The first gap of a non-separable two-dimensional optical lattice, without searching the zone

An atom in the infinite continuum has H = −(∂x² + ∂y²) + V, of period 2π in each coordinate, with

V = −1.5 C₁ − 2 C₂ + C₃ + 0.5 C₄
C₁ = cos x
C₂ = cos y
C₃ = cos x cos y
C₄ = cos x cos 2y

All quantities are dimensionless, and Eₙ(k) is the nth Bloch level. Bound Δ = min E₂(k) − max E₁(k).

Bounds are rounded outwards (lower ones down, upper ones up). Percentages and bounds on Δ come from the printed numbers.

First compare with separable potentials. For factors in [−1, 1], a product falls short of 1 by at most the sum of their shortfalls, and is at most the mean of their squares. Both bounds are exact at the origin:

−1 + cos x + cos y ≤ C₃ ≤ 1/2 + (1/4) cos 2x + (1/4) cos 2y
−1 + cos x + cos 2y ≤ C₄ ≤ 1/2 + (1/4) cos 2x + (1/4) cos 4y
V ≥ V₋ = −1.5 − cos y + 0.5 cos 2y
V ≤ V₊ = 0.75 − 1.5 cos x + 0.375 cos 2x − 2 cos y + 0.25 cos 2y + 0.125 cos 4y

Their bands are sums of one-dimensional bands, whose edges are periodic or antiperiodic levels. Leaving out the constants:

axis | V₋: band 1 starts above | V₋: band 2 starts above | V₊: band 1 ends below
x | 0.000 | 0.250 | −0.610
y | −0.324 | 0.438 | −0.989

So E₁ ≤ 0.75 − 0.61 − 0.989 = −0.849 and, exciting along x, E₂ ≥ −1.5 + 0.25 − 0.324 = −1.574. These bounds overlap, so they don't decide whether there is a gap.

Next put walls at x, y = ±π. Every Bloch state is allowed by free (Neumann) walls, and every state within hard (Dirichlet) walls obeys any Bloch condition. So at all k, E₂ is at least the second free level N₂, and E₁ at most the first hard level D₁. The box's states separate by parity. Term by term V ≥ −(1.5×1 + 2×1 + 1×1 + 0.5×1) = −5, and subdividing the cell proves V ≥ v = −2.26.

The factor cosⁿ(x/2) vanishes on the walls, and has ⟨−∂x²⟩ = n²/(8n − 4) and ⟨cos hx⟩ = n!²/[(n − h)!(n + h)!]. The product with n = 2 and 2 has kinetic energy 1/3 + 1/3, and ⟨C₁⟩ = 2/3, ⟨C₂⟩ = 2/3, ⟨C₃⟩ = 4/9 and ⟨C₄⟩ = 1/9. So D₁ ≤ −1.166.

N₂ is the least of the second all-even free level and the other parities' lowest ones. To see how one is bounded, take the lowest that is odd only in x.

function | kinetic energy t | mean square
f₁ = sin(x/2) | 0.25 | 1/2
f₂ = sin(x/2) cos y | 1.25 | 1/4
f₃ = sin(3x/2) | 2.25 | 1/2
f₄ = sin(3x/2) cos y | 3.25 | 1/4
f₅ = sin(x/2) cos 2y | 4.25 | 1/4
f₆ = sin(3x/2) cos 2y | 6.25 | 1/4
f₇ = sin(x/2) cos 3y | 9.25 | 1/4
f₈ = sin(3x/2) cos 3y | 11.25 | 1/4

C₁f₁ = −(1/2) f₁ + (1/2) f₃
C₂f₁ = f₂
C₃f₁ = −(1/2) f₂ + (1/2) f₄
C₄f₁ = −(1/2) f₅ + (1/2) f₆
Vf₁ = 0.75 f₁ − 2.5 f₂ − 0.75 f₃ + 0.5 f₄ − 0.25 f₅ + 0.25 f₆
C₁f₂ = −(1/2) f₂ + (1/2) f₄
C₂f₂ = (1/2) f₁ + (1/2) f₅
C₃f₂ = −(1/4) f₁ + (1/4) f₃ − (1/4) f₅ + (1/4) f₆
C₄f₂ = −(1/4) f₂ + (1/4) f₄ − (1/4) f₇ + (1/4) f₈
Vf₂ = −1.25 f₁ + 0.625 f₂ + 0.25 f₃ − 0.625 f₄ − 1.25 f₅ + 0.25 f₆ − 0.125 f₇ + 0.125 f₈

Orthogonal to f₁ and f₂, H ≥ t + v ≥ 2.25 − 2.26 = −0.01. So E = −0.87 is a lower bound if the Schur complement of H − E on f₁ and f₂ is nonnegative. Each other function lowers that by at most the product of its couplings over t + v − E, which leaves 1/2 × [[a, b], [b, c]], with
a = 1.87 − 0.5625/0.86 − 0.125/1.86 − 0.03125/2.86 − 0.03125/4.86 ≥ 1.131
c = 1.3725 − 0.0625/0.86 − 0.1953125/1.86 − 0.78125/2.86 − 0.03125/4.86 − 0.0078125/7.86 − 0.0078125/9.86 ≥ 0.913
|b| = |−1.25 + 0.1875/0.86 + 0.15625/1.86 − 0.15625/2.86 − 0.03125/4.86| ≤ 1.01
As a > 0 and ac ≥ b², this level is at least −0.87. That is above the −1.574 from V₋.

In large bases of sines and cosines, Ritz's method and a Schur complement, with V ≥ −2.26 on the omitted functions, give:

walls | first function | its energy | lowest level | second level
free | 1 | 0 | [−1.290, −1.289] | [−0.045, −0.044]
free | sin(y/2) | 1.25 | [−0.213, −0.212] | –
free | sin(x/2) | 1 | [−0.60381, −0.60380] | –
free | sin(x/2) sin(y/2) | 2.5 | [1.183, 1.184] | –
hard | cos(x/2) cos(y/2) | −1 | [−1.20513, −1.20512] | –

So N₂ ≥ −0.60381, from the sin(x/2) level, D₁ ≤ −1.20512, and Δ ≥ 0.60131. Conversely, E₂ ≤ −0.60380 at k = (1/2, 0) and E₁ ≥ −1.20513 at (1/2, 1/2), so Δ ≤ 0.60133. Reflected in the walls, a box's states are Bloch states, and here the walls lose nothing within the precision. Smaller bases, with at least one function for each level, fall short of that upper bound on Δ as follows.

kinetic energy up to | free functions | N₂ ≥ | D₁ ≤ | Δ ≥ | relative shortfall | time
1 | 6 | −2.13 | −0.99 | −1.14 | 290% | 9 ms
2.5 | 13 | −0.82 | −1.19 | 0.37 | 38% | 25 ms
5 | 22 | −0.6076 | −1.2001 | 0.5925 | 1.5% | 18 ms
10 | 39 | −0.60416 | −1.20489 | 0.60073 | 0.10% | 19 ms
20 | 71 | −0.60381 | −1.20512 | 0.60131 | 0.0033% | 21 ms

Moving one pair of walls to 0 and 2π gives N₂ ≥ −1.228 and D₁ ≤ −0.6 for x; N₂ ≥ −1.271 and D₁ ≤ −0.201 for y. Each of these fails to separate the bands.